A lower bound worked in full for 1H-tetrazole (CH₂N₄), (4e, 4o)

The model geometry is planar Cs, with these bond lengths in Å: C–N1 1.30; C–N4 1.35; N1–N2 1.33; N2–N3 1.26; N3–N4 1.34; C–H1 1.07; N4–H2 1.01. Angles: N1–C–N4 108°, N3–N4–C 107°, H1–C–N4 125°, H2–N4–C 131°. H is the Coulomb Hamiltonian of 4 electrons in the 4 natural orbitals of a ¹A′ CASSCF/def2-SVP solution, with 16 inner orbitals (14 a′, 2 a″) kept full.

Orbitals (Cs labels; main atomic weights):
1 (a′): σ(N2–N3); N2/N3 2p 88%
2 (a″): π(N2–N3); N3 2p 48%, N2 2p 46%
3 (a″): π*(N2–N3); N2 2p 43%, N3 2p 42%
4 (a′): σ*(N2–N3); N2 2p 33%, N3 2p 30%, N3 2s 16%

With E_pq = Σ_σ a†_pσ a_qσ, and leaving out the constant energy of the nuclei and inner orbitals, H = Σ h_pq E_pq + ½ Σ (pq|rs)(E_pq E_rs − δ_qr E_ps). The integrals below, rounded to whole millihartrees (mEh), define this finite model, whose lower bounds say nothing about the continuum. Those not related to them by permutation symmetry are zero.
h₁₁ = −2772, h₂₂ = −2107, h₃₃ = −1762, h₄₄ = −1622, h₁₄ = 16, h₂₃ = −20
(11|11) = 789, (22|22) = 513, (33|33) = 569, (44|44) = 833, (11|22) = 566, (11|33) = 578, (11|44) = 783, (22|33) = 528, (22|44) = 588, (33|44) = 622
(12|12) = 43, (13|13) = 18, (14|14) = 202, (23|23) = 164, (24|24) = 32, (34|34) = 46
(11|14) = −7, (11|23) = 7, (12|13) = 2, (12|24) = −2, (12|34) = −40, (13|24) = −23, (13|34) = −2, (14|22) = −5, (14|23) = −144, (14|33) = −4, (14|44) = 1, (22|23) = 7, (23|33) = 7, (23|44) = 3, (24|34) = 1

Enclose its lowest singlet energy E by a trial state and a certificate short enough to check.

Energy bounds are rounded outwards (lower ones down, upper ones up), and floors on eigenvalues and the certificate's constant are rounded down. Gaps come from the printed energies.

The determinant Φ with occupations |2200⟩ has E₀ = 2h₁₁ + 2h₂₂ + (11|11) + (22|22) + 4(11|22) − 2(12|12) = −6278. These orthogonal functions have its spin:
E₃₂E₄₁Φ, with squared norm 4 and coupling to Φ −2(13|24) + 4(14|23) = −530
E₃₂²Φ/2, with coupling to Φ (23|23) = 164, lies −2h₂₂ + 2h₃₃ − (22|22) + (33|33) − 4(11|22) + 4(11|33) + 2(12|12) − 2(13|13) = 844 above it
E₄₁²Φ/2, with coupling to Φ (14|14) = 202
E₃₁²E₄₂²Φ/4, with coupling to Φ 0
On Φ and these, H − E₀ has the lower triangle [0; −530, 7906; 164, −496, 844; 202, −496, 0, 2454; 0, −530, 202, 164, 3308]. The coefficients 1, 0.05, −0.16, −0.07, 0.02 give E ≤ −6278 − 70.4448/1.0409 ≤ −6345.67. Full CI, which is numerically exact, gives E ≤ −6348.211, so the correlation energy E₀ − E is 70.211 mEh.

On 4 electrons, H is a sum over pairs of K = (h + h′)/3 + v, where h and h′ act on the pair's two electrons and v is their repulsion. A singlet has on average 3 singlet and 3 triplet pairs. Each costs at least K's lowest eigenvalue for its spin (the D condition). The normalized pair 11 has 2×(−2772)/3 + 789 = −1059.0, and 12 has (−2772 − 2107)/3 + 566 ± 43. Here are K's blocks, as rounded lower triangles, each with a floor on its eigenvalues that was proved by exact elimination.
Singlet 11, 14, 22, 23, 33, 44: [−1059.0; −2.4, −479.7; 43.0, −2.8, −891.7; 2.8, −63.0, 0.5, −597.7; 18.0, −2.8, 164.0, 0.5, −605.7; 202.0, 9.0, 32.0, 1.4, 46.0, −248.3] ≥ −1112.9
Singlet 12, 13, 24, 34: [−1017.3; 2.3, −915.3; −1.7, −184.0, −623.0; −167.0, −0.7, −2.7, −460.0] ≥ −1063.6
Triplet 12, 13, 24, 34: [−1103.3; −1.7, −951.3; −2.3, 104.0, −687.0; 121.0, −3.3, −4.7, −552.0] ≥ −1128.8
Triplet 14, 23: [−883.7; −17.0, −925.7] ≥ −931.8
So E ≥ −3×1112.9 − 3×1128.8 = −6725.1, a gap of 537% of the correlation energy.

Holes give the Q condition. The full shell has the Fock elements F₁₁ = −2772 + 789 + 2×566 − 43 + 2×578 − 18 + 2×783 − 202 = 1608, F₂₂ = −2107 + 513 + 2×566 − 43 + 2×528 − 164 + 2×588 − 32 = 1531, F₃₃ = −1762 + 569 + 2×578 − 18 + 2×528 − 164 + 2×622 − 46 = 2035, F₄₄ = −1622 + 833 + 2×783 − 202 + 2×588 − 32 + 2×622 − 46 = 2917, F₁₄ = −4 and F₂₃ = 11, and the energy tr(h + F) = −172. Its 4 holes have −F for h and the same repulsion, and form 3 singlet and 3 triplet pairs.
Singlet 11, 14, 22, 23, 33, 44: [−283.0; −8.0, −523.3; 43.0, −2.8, −507.7; 2.8, −63.0, 4.7, −496.7; 18.0, −2.8, 164.0, 4.7, −787.7; 202.0, 3.3, 32.0, 1.4, 46.0, −1111.7] ≥ −1162.9
Singlet 12, 13, 24, 34: [−437.3; 5.3, −618.3; −5.7, −184.0, −862.7; −167.0, −4.7, 0.3, −982.7] ≥ −1029.9
Triplet 12, 13, 24, 34: [−523.3; 1.3, −654.3; 1.7, 104.0, −926.7; 121.0, 0.7, −1.7, −1074.7] ≥ −1100.2
Triplet 14, 23: [−927.3; −17.0, −824.7] ≥ −930.1
So E ≥ −172 − 3×1162.9 − 3×1100.2 = −6961.3, a gap of 873%.

Subtracting squares first does better. Let γ_pq = ⟨E_pq⟩ and Γ_pq,rs = Σ_στ ⟨a†_pσ a†_qτ a_sτ a_rσ⟩ = Γ_qp,sr = Γ_rs,pq in a real state, so that ⟨H⟩ = Σ h_pq γ_pq + ½ Σ (pr|qs) Γ_pq,rs. ‖B‖² is ⟨B†B⟩ summed over any spin components, P†_pq = a†_p↑a†_q↓ + a†_q↑a†_p↓ (one term if p = q), T†_pq creates a normalized triplet pair, and σ_pq = a†_p σ a_q with Pauli's matrices.
s₁ = ‖T†₁₄‖² = 3 − 1.5γ₁₁ − 1.5γ₄₄ + 0.5Γ₁₄,₁₄ − 0.5Γ₁₄,₄₁
s₂ = ‖E₁₄ − 0.44E₂₃ − 0.18E₃₂ + 0.12E₄₁‖² = 0.0144γ₁₁ + 0.0324γ₂₂ + 0.1936γ₃₃ + γ₄₄ + 1.0144Γ₁₄,₄₁ + 0.226Γ₂₃,₃₂ + 0.24Γ₁₁,₄₄ − 0.4656Γ₁₂,₄₃ − 0.9232Γ₁₃,₄₂ + 0.1584Γ₂₂,₃₃
s₃ = ‖σ₁₄ − 0.6σ₂₃ + 0.13σ₃₂ − 0.1σ₄₁‖² = 0.03γ₁₁ + 0.0507γ₂₂ + 1.08γ₃₃ + 3γ₄₄ − 2.02Γ₁₄,₁₄ − 1.01Γ₁₄,₄₁ − 0.7538Γ₂₃,₂₃ − 0.3769Γ₂₃,₃₂ + 0.6Γ₁₁,₄₄ − 0.76Γ₁₂,₃₄ − 0.38Γ₁₂,₄₃ + 2.452Γ₁₃,₂₄ + 1.226Γ₁₃,₄₂ + 0.468Γ₂₂,₃₃
s₄ = ‖E₁₂ − 0.67E₄₃ + 0.07E₁₃‖² = γ₂₂ + 0.4538γ₃₃ + 0.14γ₂₃ + Γ₁₂,₂₁ + 0.0049Γ₁₃,₃₁ + 0.4489Γ₃₄,₄₃ + 0.14Γ₁₂,₃₁ − 1.34Γ₁₃,₂₄ − 0.0938Γ₁₃,₃₄
s₅ = ‖P†₁₁ + 0.18P†₂₂ + 0.09P†₄₄ + 0.05P†₃₃‖² = 1.043 − γ₁₁ − 0.0324γ₂₂ − 0.0025γ₃₃ − 0.0081γ₄₄ + 0.5Γ₁₁,₁₁ + 0.0162Γ₂₂,₂₂ + 0.00125Γ₃₃,₃₃ + 0.00405Γ₄₄,₄₄ + 0.18Γ₁₁,₂₂ + 0.05Γ₁₁,₃₃ + 0.09Γ₁₁,₄₄ + 0.009Γ₂₂,₃₃ + 0.0162Γ₂₂,₄₄ + 0.0045Γ₃₃,₄₄
s₆ = ‖E₂₄ − 0.39E₁₃‖² = 0.1521γ₃₃ + γ₄₄ + 0.1521Γ₁₃,₃₁ + Γ₂₄,₄₂ − 0.78Γ₁₄,₃₂
s₇ = ‖E₂₃ + 0.47E₁₄ + 0.11E₃₂ − 0.07E₄₁‖² = 0.0049γ₁₁ + 0.0121γ₂₂ + γ₃₃ + 0.2209γ₄₄ + 0.2258Γ₁₄,₄₁ + 1.0121Γ₂₃,₃₂ − 0.0658Γ₁₁,₄₄ − 0.0366Γ₁₂,₄₃ + 0.9246Γ₁₃,₄₂ + 0.22Γ₂₂,₃₃
s₈ = ‖E₁₃ − 0.07E₁₂ + 0.01E₄₃‖² = 0.0049γ₂₂ + 1.0001γ₃₃ − 0.14γ₂₃ + 0.0049Γ₁₂,₂₁ + Γ₁₃,₃₁ + 0.0001Γ₃₄,₄₃ − 0.14Γ₁₂,₃₁ − 0.0014Γ₁₃,₂₄ + 0.02Γ₁₃,₃₄
s₉ = ‖P†₂₂ − 0.19P†₁₁ + 0.16P†₃₃ + 0.04P†₄₄‖² = 1.0633 − 0.0361γ₁₁ − γ₂₂ − 0.0256γ₃₃ − 0.0016γ₄₄ + 0.01805Γ₁₁,₁₁ + 0.5Γ₂₂,₂₂ + 0.0128Γ₃₃,₃₃ + 0.0008Γ₄₄,₄₄ − 0.19Γ₁₁,₂₂ − 0.0304Γ₁₁,₃₃ − 0.0076Γ₁₁,₄₄ + 0.16Γ₂₂,₃₃ + 0.04Γ₂₂,₄₄ + 0.0064Γ₃₃,₄₄

In ⟨H⟩ − 145s₁ − 540s₂ − 39s₃ − 129.6s₄ − 278s₅ − 134.2s₆ − 135s₇ − 80.2s₈ − 51s₉, these coefficients change:
constant: −3×145 − 1.043×278 − 1.0633×51 ≥ −779.19
γ₁₁: −2772 + 1.5×145 − 0.0144×540 − 0.03×39 + 278 − 0.0049×135 + 0.0361×51 ≈ −2284.27
γ₂₂: −2107 − 0.0324×540 − 0.0507×39 − 129.6 + 0.0324×278 − 0.0121×135 − 0.0049×80.2 + 51 ≈ −2198.09
γ₃₃: −1762 − 0.1936×540 − 1.08×39 − 0.4538×129.6 + 0.0025×278 − 0.1521×134.2 − 135 − 1.0001×80.2 + 0.0256×51 ≈ −2201.1
γ₄₄: −1622 + 1.5×145 − 540 − 3×39 + 0.0081×278 − 134.2 − 0.2209×135 + 0.0016×51 ≈ −2223.19
γ₂₃: −40 − 0.14×129.6 + 0.14×80.2 ≈ −46.92
Γ₁₁,₁₁: 394.5 − 0.5×278 − 0.01805×51 ≈ 254.58
Γ₁₂,₂₁: 43 − 129.6 − 0.0049×80.2 ≈ −86.99
Γ₁₃,₃₁: 18 − 0.0049×129.6 − 0.1521×134.2 − 80.2 ≈ −83.25
Γ₁₄,₁₄: 783 − 0.5×145 + 2.02×39 = 789.28
Γ₁₄,₄₁: 202 + 0.5×145 − 1.0144×540 + 1.01×39 − 0.2258×135 ≈ −264.37
Γ₂₂,₂₂: 256.5 − 0.0162×278 − 0.5×51 ≈ 226.5
Γ₂₃,₂₃: 528 + 0.7538×39 ≈ 557.4
Γ₂₃,₃₂: 164 − 0.226×540 + 0.3769×39 − 1.0121×135 ≈ −79.97
Γ₂₄,₄₂: 32 − 134.2 = −102.2
Γ₃₃,₃₃: 284.5 − 0.00125×278 − 0.0128×51 ≈ 283.5
Γ₃₄,₄₃: 46 − 0.4489×129.6 − 0.0001×80.2 ≈ −12.19
Γ₄₄,₄₄: 416.5 − 0.00405×278 − 0.0008×51 ≈ 415.33
Γ₁₁,₂₂: 43 − 0.18×278 + 0.19×51 = 2.65
Γ₁₁,₃₃: 18 − 0.05×278 + 0.0304×51 ≈ 5.65
Γ₁₁,₄₄: 202 − 0.24×540 − 0.6×39 − 0.09×278 + 0.0658×135 + 0.0076×51 ≈ 33.25
Γ₁₂,₃₁: 4 − 0.14×129.6 + 0.14×80.2 ≈ −2.92
Γ₁₂,₃₄: −46 + 0.76×39 = −16.36
Γ₁₂,₄₃: −288 + 0.4656×540 + 0.38×39 + 0.0366×135 ≈ −16.82
Γ₁₃,₂₄: −80 − 2.452×39 + 1.34×129.6 + 0.0014×80.2 ≈ −1.85
Γ₁₃,₃₄: −4 + 0.0938×129.6 − 0.02×80.2 ≈ 6.55
Γ₁₃,₄₂: −288 + 0.9232×540 − 1.226×39 − 0.9246×135 ≈ 37.89
Γ₁₄,₃₂: −46 + 0.78×134.2 ≈ 58.68
Γ₂₂,₃₃: 164 − 0.1584×540 − 0.468×39 − 0.009×278 − 0.22×135 − 0.16×51 = 19.85
Γ₂₂,₄₄: 32 − 0.0162×278 − 0.04×51 ≈ 25.46
Γ₃₃,₄₄: 46 − 0.0045×278 − 0.0064×51 ≈ 44.42
Sharing each, unrounded, among its equal moments gives new integrals, and a new K.
Singlet 11, 14, 22, 23, 33, 44: [−1013.69; −2.36, −977.57; 2.65, −2.83, −1012.40; 2.83, −10.66, −1.16, −988.97; 5.65, −2.83, 19.85, −1.16, −900.40; 33.25, 8.96, 25.46, 1.41, 44.42, −651.46] ≥ −1017.13
Singlet 12, 13, 24, 34: [−1015.11; −2.28, −1000.37; −1.67, 18.02, −987.96; −16.59, 4.61, −3.82, −864.95] ≥ −1017.12
Triplet 12, 13, 24, 34: [−841.13; 0.64, −833.87; −2.33, −19.87, −783.56; 0.23, 1.94, −5.82, −840.58] ≥ −841.28
Triplet 14, 23: [−448.84; −69.34, −829.02] ≥ −841.28
So E ≥ −779.19 − 3×1017.13 − 3×841.28 = −6354.42, a gap of 8.8%, and with the short trial state −6354.42 ≤ E ≤ −6345.67.

What each square buys, with the weights optimized afresh each time:
square | E ≥ with those up to it | E ≥ with all but it
s₁ | −6584 | −6445.4
s₂ | −6451.6 | −6527.5
s₃ | −6440.1 | −6362.5
s₄ | −6435.4 | −6434.0
s₅ | −6366.1 | −6432.9
s₆ | −6362.2 | −6358.7
s₇ | −6359.6 | −6361.3
s₈ | −6357.0 | −6359.6
s₉ | −6354.3 | −6357.0

A semidefinite program over all squares of aa, a†a† and a†a (DQG) certifies −6349.826 (a gap of 2.3%, in 0.02 s). Adding T1 and T2′, the sums of two squares of cubic operators whose three-electron terms cancel, gives −6348.282 (a gap of 0.10%, in 0.04 s).